Closed-form bounds for a C₁₂H₁₂ non-Kekulé diradical with one square in the Hubbard model

The molecule is C₁₂H₁₂, with the SMILES [CH2]C=C(C=CC=C)C1=CC([CH2])=C1. Its 12 carbons, numbered in that order, have one π orbital each, and the 12 bonds are 1–2–…–7, 8–9–10–11, 3–8, 8–12 and 10–12. The Hamiltonian is H = −t Σ hᵢⱼ + U Σ nᵢ↑nᵢ↓, where hᵢⱼ = Σσ (c†ᵢσ cⱼσ + h.c.) hops along a bond. Here t = 1 and U = 2, so energies are in units of t.

We bracket E₀, the lowest energy of this finite lattice model with 12 π electrons, from the bond graph and its spectrum. Working figures are rounded, while bounds come from interval arithmetic.

Bounds are rounded outwards (lower ones down, upper ones up), and working figures to the nearest. Gaps and percentages come from the printed bounds, and a percentage after “at least” is rounded down.

The graph is bipartite, with the seven atoms 1, 3, 5, 7, 9, 11 and 12 on one sublattice and five on the other, so by Lieb's theorem the ground state has spin 1. Its adjacency matrix A has two zero eigenvalues, and the others are ±x, where y = x² solves y⁵ − 12y⁴ + 49y³ − 82y² + 53y − 11 = 0. So x = 2.3400, 1.8177, 1.4516, 0.8383 and 0.6408. Dropping the repulsion gives E₀ ≥ −2Σx ≥ −14.177.

At half filling the repulsion equals Σ(nᵢ − 1)². Shared equally among each atom's bonds, it leaves 12 dimers, whose lowest states are singlets at w/2 − √(w²/4 + 4), with w the mean of 2/degree over the two ends.

degrees | bonds | w | energy ≥
1 and 2 | 2 | 3/2 | −1.3861
1 and 3 | 1 | 4/3 | −1.4416
2 and 2 | 2 | 1 | −1.5616
2 and 3 | 6 | 5/6 | −1.6263
3 and 3 | 1 | 2/3 | −1.6943

These add up to −18.7891, worse than dropping the repulsion. Give each atom all of its repulsion and half of each hop. Its d neighbours act as one orbital with hopping √d/2, so that star's lowest energy is 0.5 − √(0.25 + d). With three of degree 1, six of degree 2 and three of degree 3, E₀ ≥ −3×0.6181 − 6×1.0000 − 3×1.3028 = −11.7627.

Langer and Mattis's bound splits H − 6 by spin, into two copies of Tσ + 0.5Σsᵢ(nᵢσ − ½), where Tσ is one spin's hopping and sᵢ = 2nᵢ,−σ − 1 = ±1 is conserved. With s the diagonal matrix of those signs, each is at least −½tr√(A² + 0.25 − 0.5(As + sA)). Changing sign on one sublattice reverses only the last term, so by concavity it can be dropped:
E₀ ≥ 6 − tr√(A² + 0.25) ≈ 6 − 2(2.3928 + 1.8852 + 1.5353 + 0.9761 + 0.8128) − 2×0.5 = −10.2044, and the certified bound is E₀ ≥ −10.205.

For upper bounds, let the two spins fill the negative levels of −A with opposite staggered potentials ±Δ. At Δ = 0.5, with ω = √(x² + Δ²), each eigenvalue ±x contributes −x²/ω to the hopping energy and Δ/ω to the total staggered moment.

x | eigenvalues | ω | x²/ω | Δ/ω
2.3400 | 2 | 2.393 | 2.288 | 0.209
1.8177 | 2 | 1.885 | 1.753 | 0.265
1.4516 | 2 | 1.535 | 1.373 | 0.326
0.8383 | 2 | 0.976 | 0.720 | 0.512
0.6408 | 2 | 0.813 | 0.505 | 0.615
0.0000 | 2 | 0.500 | 0.000 | 1.000

The hopping energy is −13.278, and the moment per atom is m = 0.4878. Each atom's double occupancy is (1 − mᵢ²)/4, and uneven moments only lower the total, so this spin-density wave's repulsion is at most 6(1 − m²) ≈ 4.572, and E₀ ≤ −8.705. A self-consistent unrestricted determinant reaches −8.795, with |n↑ − n↓| = 0.67 (9, 12), 0.58 (11), 0.54 (7), 0.50 (1), 0.39 (5), 0.36 (4, 8), 0.32 (2, 3, 10) and 0.31 (6) on the atoms in brackets.

A product of singlets puts the two-electron ground state on 2–3, 4–5, 6–7, 8–12 and 10–11 (1 − √5 = −1.2361 each), and leaves one electron on each of atoms 1 and 9. The other seven bonds average to zero, so E₀ ≤ −6.180.

With the unrestricted determinant, −10.205 ≤ E₀ ≤ −8.795, a gap of 16% of that state's binding energy from separate atoms. A Lanczos vector over 627,264 determinants reaches −9.490, so at least 49% of that gap is on the upper side. The ground state is also a trial state at any other U′, with energy E₀ + (U′ − 2)D, where D = Σ⟨nᵢ↑nᵢ↓⟩. Langer and Mattis's bound is −12.996 at U′ = 0.5 and −7.287 at U′ = 4.5, so (−7.287 + 9.490)/2.5 ≤ D ≤ (−9.490 + 12.996)/1.5. The mean double occupancy D/12 therefore lies between 0.073 and 0.195.